Testing a 2-RDM bound against second-order perturbation theory: 8 electrons in 6 orbitals of the molecule NCC(O)=NN with its C3–N5 bond stretched to 1.90 Å

The molecule C₂H₇N₃O (SMILES NCC(O)=NN, with its heavy atoms numbered from the left), with its C3–N5 bond stretched from 1.27 to 1.90 Å. Bond lengths in Å: N5–N6 1.37. We keep 8 electrons in 6 localized RHF/6-31G orbitals, and freeze the other 40. Filled in the mean field: 1 = σ(N5–N6), 2 = sp(N5), 3 = sp(N6), 4 = π(C3–N5). Empty: 5 = π*(C3–N5), 6 = σ*(N5–N6).

H = Σ h_pq E_pq + ½ Σ (pq|rs)(E_pq E_rs − δ_qr E_ps), where E_pq = a_p†a_q + b_p†b_q, and a and b annihilate up and down electrons. Our bounds are for this finite model, defined by these rounded integrals, with h_pq = h_qp, (pq|rs) = (qp|rs) = (rs|pq) and all others zero. Repulsion integrals under 8 were replaced by their mean field. All energies are in millihartree.
h11 = −4525, h22 = −3981, h33 = −3275, h44 = −3449, h55 = −2063, h66 = −3539, h12 = −291, h13 = −124, h14 = −26, h16 = −231, h23 = 7, h24 = −3, h26 = −121, h34 = −208, h35 = −171, h36 = 138, h45 = 671, h56 = −13
(11|11) = 765, (11|22) = 480, (11|33) = 511, (11|44) = 480, (11|55) = 282, (11|66) = 711, (22|22) = 760, (22|33) = 284, (22|44) = 568, (22|55) = 320, (22|66) = 510, (33|33) = 703, (33|44) = 293, (33|55) = 216, (33|66) = 520, (44|44) = 546, (44|55) = 352, (44|66) = 484, (55|55) = 495, (55|66) = 287, (66|66) = 712
(12|12) = 21, (13|13) = 32, (14|14) = 30, (16|16) = 192, (24|24) = 89, (25|25) = 20, (26|26) = 43, (35|35) = 21, (36|36) = 31, (45|45) = 93, (46|46) = 24, (56|56) = 8
(11|12) = 35, (11|13) = 13, (11|26) = 63, (11|34) = 31, (11|35) = 38, (11|36) = −30, (11|45) = −115, (22|16) = 139, (22|26) = −50, (22|34) = 13, (22|36) = −19, (22|45) = −144, (33|13) = 33, (33|14) = 10, (33|16) = −133, (33|26) = 45, (33|34) = 15, (33|35) = 82, (33|36) = −12, (33|45) = −47, (44|12) = 23, (44|16) = 120, (44|34) = 13, (44|36) = −20, (44|45) = −112, (55|16) = 47, (55|34) = −13, (55|35) = −42, (55|36) = −10, (55|45) = 59, (66|12) = 23, (66|13) = 9, (66|26) = 47, (66|34) = 24, (66|35) = 42, (66|36) = −22, (66|45) = −117
(12|16) = 23, (12|26) = 24, (12|45) = −12, (13|14) = 14, (13|16) = −12, (13|24) = 11, (13|36) = −27, (13|56) = −8, (14|15) = −12, (14|24) = 29, (14|25) = −14, (14|46) = 24, (14|56) = −14, (15|24) = −13, (15|46) = −11, (16|26) = −13, (16|35) = −30, (16|45) = −44, (24|25) = −41, (24|46) = 20, (24|56) = −12, (25|46) = −10, (34|45) = −13, (35|45) = −18, (46|56) = −12

To see why a bound on the energy E of the lowest singlet is loose, we weaken the correlation. Let F = Σ ε_p n_p, where ε is the diagonal of the Fock matrix, and replace H by F + λ(H − F). Does the bound get the energy right to second order in λ, and which conditions make it do so? The variational 2-RDM (two-electron reduced density matrix) lower bound, or bootstrap, is a semidefinite program. Its unknowns are the one- and two-body moments (expectation values), and it minimizes ⟨H⟩ under conditions that the true state meets. The moments that it finds, the minimizer, need not be those of any state. They can be taken real, and averaged over spin rotations. We start with the sum rules ⟨N⟩ = 8, ⟨E_pq N⟩ = 8⟨E_pq⟩ and ⟨S²⟩ = 0, and with ⟨O†O⟩ ≥ 0 for every O that removes two electrons (the P condition), adds two (Q) or moves one (G). At each step we try further conditions, shortlist them by their results, and from that list keep the cheapest that gains at least half as much as the best, as λ → 0 when we aim at weak coupling and otherwise at λ = 1.

For orbital 1, say, α1 = a1†a1, β1 = b1†b1, α1′ = 1 − α1, n1 = E11, m1 = 2 − n1, S1 is its spin, and z1, s1 and d1 project on zero, single and double occupation. A configuration lists the number of electrons in each orbital. The upper bound comes from a trial state, here the lowest singlet eigenvector, at −17615.001. Its main configurations, with their weights rounded down, are 222200 90.3%, 222020 3.1%, 222110 2.8%, 221120 0.95%, 221210 0.85%, 022202 0.78%. Numbers are computed in floating point unless they are called proved. Proved bounds are rounded outwards. Unproved energies and gains can be off by 1 in their last digit, as we round them so that they add up. Working uses the printed numbers, an expectation value given without working uses the unrounded moments, and a 0 may be a small number rounded.

The ε_p = h_pp + Σ_i [2(pp|ii) − (pi|pi)], summed over filled i, are −901, −667, −428, −340, 143 and 621. The mean-field determinant has ⟨H⟩ = −17566.
Second-order perturbation theory lowers the energy by λ² times the sum over excitations of a squared matrix element divided by the rise in F. That is 192²/3044 ≈ 12.11 for 11→66, 93²/966 ≈ 8.95 for 44→55, 4(11² − (−11)·(−44) + 44²)/2005 ≈ 3.14 for 14→56, 4·30²/2093 ≈ 1.72 for 13→56, 43²/2576 ≈ 0.72 for 22→66, 2·18²/1054 ≈ 0.61 for 34→55, 31²/2098 ≈ 0.46 for 33→66, 21²/1142 ≈ 0.39 for 33→55 and 0.90 for the rest, which add up to 29.00.

At λ = 1, ½ and ¼, the lowest singlet's energy less the determinant's, divided by λ², is −49.001, −34.304 and −31.146. The gaps that P, Q and G leave, divided by λ², are 2.683, 1.273 and 1.059. Their limit as λ → 0 comes from another semidefinite program, for the first- and second-order changes in the moments, and is 0.988. It isn't zero, so P, Q and G get even the second-order energy wrong.

Step 1. We aim at weak coupling, and look at λ = ¼, with the lowest eigenvector there as the trial state. We show a few of the moments, rounded, in units of 10⁻⁶. We mostly pick ones that differ a lot from the trial state's, or that a test below depends on.
moment | meaning | trial state | minimizer
d6 | σ*(N5–N6) doubly occupied | 343 | 381
n6 | electrons in σ*(N5–N6) | 859 | 870
m4n6 | holes in π(C3–N5) times electrons in σ*(N5–N6) | 161 | 331
n5n6 | electrons in π*(C3–N5) times electrons in σ*(N5–N6) | 174 | 449
E54² | a pair from π(C3–N5) to π*(C3–N5) | −51322 | −52429
E61² | a pair from σ(N5–N6) to σ*(N5–N6) | −34170 | −35142
E41E65 | electrons from σ(N5–N6) to π(C3–N5) and from π*(C3–N5) to σ*(N5–N6) | 578 | 864
Against the trial state, the minimizer changes the terms of H that move no electrons by +0.070. Among the others, it saves most on moving a pair from σ(N5–N6) to σ*(N5–N6) (−0.047), then a pair from π(C3–N5) to π*(C3–N5) (−0.026), then two electrons from σ(N5–N6) and π(C3–N5) to π*(C3–N5) and σ*(N5–N6) (−0.024).
With K = n5 + n6 electrons excited, ⟨K(K − 1)⟩/⟨K⟩ would be 1 for double excitations alone. It is 0.99 in the trial state and 1.23 in the minimizer, whose excitations come in larger bunches.

To leading order, a double excitation's probability is the square of its amplitude, the moment that moves two electrons from given filled to given empty spin orbitals. So the sum of those squares, divided by half the number of excited electrons, should be at most 1 to that order. It is 0.990 in the trial state and 1.032 in the minimizer, which gets more amplitude than it pays for in excited electrons.

To find the numbered tests, we scan thousands of simple inequalities at the minimizer, and pick a few that it breaks, favouring short ones with a large estimated gain.

Erdahl's T2 condition is ⟨O†O + OO†⟩ ≥ 0 for any sum O of products of a creator followed by two annihilators. The three-body terms cancel.
(1) This tests the amplitude for moving two electrons from σ(N5–N6) and π*(C3–N5) to π(C3–N5) and σ*(N5–N6) with the T2 operators u = b6†a1a6 and v = b5†a4a6, writing (u,v) for ⟨u†v + vu†⟩.
(u,u) = ⟨α1α6β6′ + α1′α6′β6⟩ = ⟨½ n6 − d6 + ⅔ S1·S6⟩ = ½(870) − 381 + ⅔(−92) ≈ −7.3, which is already impossible
(v,v) = ⟨α4β5′α6 + α4′β5α6′⟩ = ⟨½ n6 + ¼ m4n5 − ¼ m4n6 − ¼ n5n6 + ⅓ S4·S5 + ⅓ S4·S6 + ⅓ S5·S6⟩ = ½(870) + ¼(3033) − ¼(331) − ¼(449) + ⅓(−74) + ⅓(34) + ⅓(−15) ≈ 980
(u,v) = ⟨−a4†b6†b5a1⟩ = ⟨−⅓ E41E65 − ⅙ E61E45⟩ = −⅓(864) − ⅙(−774) = −159
For O = 9u + v, (O,O) = 81(−7.3) + 980 + 18(−159) ≈ −2473, which is impossible. The trial state gives 711.

(2) An odd number of electrons in σ(N5–N6) leaves a net spin. With Y = m1 − 1 and T = S1 + 2 S6, Y + 2Tz is odd, so its square is at least 1, and averaging over rotations gives 3Y² + 4T² ≥ 3.
⟨Y²⟩ = ⟨1 − m1 + 2 z1⟩ = 1000000 − 783 + 2(313) = 999843
⟨T²⟩ = ⟨¾ s1 + 3 s6 + 4 S1·S6⟩ = ¾(156) + 3(107) + 4(−92) = 70
⟨3Y² + 4T² − 3⟩ = 3(999843) + 4(70) − 3000000 = −191, which is impossible. The trial state gives 252.

T1 is like T2, but for products of three annihilators. T2′ extends T2 by letting each of its two squares add its own single annihilators, on any of the same orbitals, to O. Braces limit O to some orbitals. Three sets in braces give the orbitals for each of O's three factors. Doublet or quartet limits O to that spin. We can ask that a few orbitals have a positive reduced density matrix, with only the electron numbers and spins that the other orbitals can complete. Its higher moments are new unknowns, shared with any other condition on those orbitals.
A condition's cost is its number of Lagrange multipliers: one for an equation or inequality, and r(r + 1)/2 for each spin block with r rows, which makes 2034 for P, Q and G.
Several candidates are chosen in advance, with each factor on all the filled or all the empty orbitals. They include two blocks of T2′ that we already expect, together, to get the second order right. To search for good orbitals for another condition, we estimate the gains of many choices at the λ that we look at, solve with up to three of the most promising, and list the best at that λ. Other candidates may just take the orbitals of a numbered test. In all we solve with 19 conditions, and list 13.
condition | cost | gap/λ² at 1 | at ½ | at ¼ | as λ → 0
density matrix of {1,6} | 15 | 2.683 | 1.249 | 1.015 | 0.946
T2 on {1,2,3,4}†{5,6}{5,6} | 146 | 2.683 | 1.273 | 1.059 | 0.988
quartet T1 | 210 | 2.683 | 1.273 | 1.059 | 0.988
T2′ on {1,2,3,4}†{5,6}{5,6} | 416 | 2.340 | 0.862 | 0.561 | 0.394
density matrix of {1,4,5,6} | 507 | 1.632 | 0.470 | 0.332 | 0.268
T2 on {5,6}†{1,2,3,4}{5,6} | 664 | 2.237 | 0.798 | 0.619 | 0.558
T2′ on {5,6}†{5,6}{1,3,4} | 673 | 2.408 | 0.846 | 0.642 | 0.572
T2 on {1,5,6}†{1,6}{2,4,6} | 681 | 2.394 | 0.858 | 0.644 | 0.554
T1 on {1,3,6}{1,3,4,5}{3,4,5,6} | 796 | 2.063 | 0.845 | 0.708 | 0.696
T1 on {1,3,4,5,6} | 875 | 1.984 | 0.830 | 0.701 | 0.694
T2′ on {5,6}†{1,2,3,4}{1,2,3,4} | 1068 | 2.465 | 0.622 | 0.295 | 0.112
T2′ on {1,2,3,4}†{5,6}{5,6} plus T2′ on {5,6}†{1,2,3,4}{1,2,3,4} | 1484 | 2.213 | 0.501 | 0.225 | 0.000
T2 on {1,2,3,4}†{1,2,3,4}{5,6} | 2608 | 2.047 | 0.709 | 0.510 | 0.350
The cheapest that gets the second order right, to these digits, is T2′ on {1,2,3,4}†{5,6}{5,6} plus T2′ on {5,6}†{1,2,3,4}{1,2,3,4}. We keep T2′ on {1,2,3,4}†{5,6}{5,6}.

Step 2. We aim at weak coupling, and look at λ = ¼, with the lowest eigenvector there as the trial state.
moment | meaning | trial state | minimizer
d6 | σ*(N5–N6) doubly occupied | 343 | 360
n5n6 | electrons in π*(C3–N5) times electrons in σ*(N5–N6) | 174 | 396
S1·S5 | spin correlation of σ(N5–N6) and π*(C3–N5) | 20 | −13
S2·S5 | spin correlation of sp(N5) and π*(C3–N5) | −8 | −22
E51E64 | electrons from σ(N5–N6) to π*(C3–N5) and from π(C3–N5) to σ*(N5–N6) | −5113 | −1755
⟨K(K − 1)⟩/⟨K⟩ is 1.17, against 0.99 in the trial state.

The ratio of squared amplitudes to excited pairs is now 0.991.

(3) W = 3 S1·S6 − S4·S6 vanishes unless σ*(N5–N6) has an unpaired electron. If only orbital 1 has one too, W ≥ −9/4, and if only 4 has, W ≥ −¼. If both have, W is ½ in the quartet and −½ ± ½√13 in the doublets. So, rounding down, W ≥ −(19/8) s6.
⟨(19/8) s6 + 3 S1·S6 − S4·S6⟩ = (19/8)(113) + 3(−101) − 24 ≈ −59, which is impossible. The trial state gives 57.

(4) The spin of π*(C3–N5) can couple to sp(N5) only while that holds one electron, and S2·S5 is −¾ in a singlet and ¼ in a triplet. So S2·S5 ≥ −¾ s2.
⟨¾ s2 + S2·S5⟩ = ¾(17) + (−22) = −9.25, which is impossible. The trial state gives 4.7.

We solve with 14 conditions, and list 9.
condition | cost | gap/λ² at 1 | at ½ | at ¼ | as λ → 0
density matrix of {2,5} | 15 | 2.340 | 0.861 | 0.551 | 0.394
density matrix of {1,4,6} | 91 | 2.050 | 0.768 | 0.478 | 0.250
T2 on {5,6}†{1,2,3,4}{5,6} | 664 | 1.909 | 0.573 | 0.312 | 0.130
T2′ on {5,6}†{1,2,3,4}{1,2,3,4} | 1068 | 2.213 | 0.501 | 0.225 | 0.000
doublet T1 on {2,6}{1,2,3,4,5}{1,3,4,5,6} | 1275 | 1.826 | 0.598 | 0.383 | 0.273
quartet T2 on {1,2,3,5,6} | 1275 | 1.612 | 0.511 | 0.323 | 0.203
T1 on {2,6}{1,2,3,4,5}{1,3,4,5,6} | 1411 | 1.826 | 0.598 | 0.383 | 0.273
T2′ on {1,5,6}†{1,2,6}{1,4,6} | 1549 | 2.107 | 0.625 | 0.335 | 0.134
T2 on {1,2,3,4}†{1,2,3,4}{5,6} | 2608 | 1.873 | 0.571 | 0.364 | 0.265
The cheapest that gets the second order right, to these digits, is T2′ on {5,6}†{1,2,3,4}{1,2,3,4}. We keep T2 on {5,6}†{1,2,3,4}{5,6}.

Step 3. We aim at full strength, and look at λ = 1. The unit is now 10⁻⁴.
moment | meaning | trial state | minimizer
m3 | holes in sp(N6) | 247 | 284
n5 | electrons in π*(C3–N5) | 1300 | 1380
n5n6 | electrons in π*(C3–N5) times electrons in σ*(N5–N6) | 92 | 183
E54 | an electron from π(C3–N5) to π*(C3–N5) | 1753 | 1770
E61 | an electron from σ(N5–N6) to σ*(N5–N6) | 147 | 139
Against the trial state, the minimizer changes the terms of H that move no electrons by +5.10. Among the others, it saves most on moving an electron from π(C3–N5) to π*(C3–N5) (−1.01), then an electron from σ(N5–N6) to σ*(N5–N6) (−0.98), then two electrons from σ(N5–N6) and π(C3–N5) to π*(C3–N5) and σ*(N5–N6) (−0.75).

We solve with 6 conditions, and list 5.
condition | cost | gap/λ² at 1 | at ½ | at ¼ | as λ → 0
quartet T1 | 210 | 1.909 | 0.573 | 0.312 | 0.130
T1 on {1,2,3,4}{1,2,3,4}{5,6} | 606 | 1.888 | 0.573 | 0.311 | 0.130
T2′ on {5,6}†{1,2,3,4}{1,2,3,4} | 1068 | 1.909 | 0.483 | 0.219 | 0.000
T2 on {1,2,3,4,5,6}†{4,5}{3,5,6} | 2676 | 1.445 | 0.481 | 0.269 | 0.121
all of T1 | 2695 | 0.996 | 0.261 | 0.166 | 0.086
The cheapest that gets the second order right, to these digits, is T2′ on {5,6}†{1,2,3,4}{1,2,3,4}. We keep T2 on {1,2,3,4,5,6}†{4,5}{3,5,6}.

Step 4. We aim at full strength, and look at λ = 1.
moment | meaning | trial state | minimizer
n5 | electrons in π*(C3–N5) | 1300 | 1355
m2n5 | holes in sp(N5) times electrons in π*(C3–N5) | 16 | 44
n5n6 | electrons in π*(C3–N5) times electrons in σ*(N5–N6) | 92 | 133
E54 | an electron from π(C3–N5) to π*(C3–N5) | 1753 | 1766
E61 | an electron from σ(N5–N6) to σ*(N5–N6) | 147 | 142
Against the trial state, the minimizer changes the terms of H that move no electrons by +3.72. Among the others, it saves most on moving an electron from σ(N5–N6) to σ*(N5–N6) (−0.93), then an electron from π(C3–N5) to π*(C3–N5) (−0.57), then two electrons from σ(N5–N6) and π(C3–N5) to π*(C3–N5) and σ*(N5–N6) (−0.52).

We solve with 7 conditions, and list 6.
condition | cost | gap/λ² at 1 | at ½ | at ¼ | as λ → 0
quartet T1 | 210 | 1.445 | 0.481 | 0.269 | 0.121
T1 on {1,2,3,4}{1,2,3,4}{5,6} | 606 | 1.445 | 0.480 | 0.269 | 0.121
T2′ on {5,6}†{1,2,3,4}{1,2,3,4} | 1068 | 1.445 | 0.351 | 0.160 | 0.000
T2 on {1,2,3,4}†{1,2,3,4}{5,6} | 2608 | 1.353 | 0.352 | 0.206 | 0.114
all of T1 | 2695 | 0.942 | 0.246 | 0.154 | 0.086
T2 on {1,2,3,4,5,6}†{1,2,6}{1,5,6} | 4236 | 1.263 | 0.369 | 0.224 | 0.119
The cheapest that gets the second order right, to these digits, is T2′ on {5,6}†{1,2,3,4}{1,2,3,4}. We keep all of T1.

At λ = 1 the gap is now 0.942, and the error in the second-order energy has gone from 0.988 to 0.086. Leaving out each addition in turn would lose 0.148, 0.002, 0.054 and 0.503 at λ = 1. For comparison, P, Q and G would leave 1.200 with all of T1 at a cost of 2695, or 0.102 with all of T2′ at a cost of 30201.

For the conditions that we kept, the Lagrange multipliers write H as a constant plus terms with nonnegative expectation values (a sum-of-squares certificate, too long to print). Rounding them and the trial state, checking in exact arithmetic and rounding the result outwards proves −17615.943 ≤ E ≤ −17615.001.
Evaluating the certificate in the trial state shows where the remaining gap is, rounded so as to add up: 0.209 in Q, 0.324 in G, 0.093 in T2′ on {1,2,3,4}†{5,6}{5,6}, 0.027 in T2 on {5,6}†{1,2,3,4}{5,6}, 0.085 in T2 on {1,2,3,4,5,6}†{4,5}{3,5,6} and 0.204 in all of T1. The other condition has under 0.001.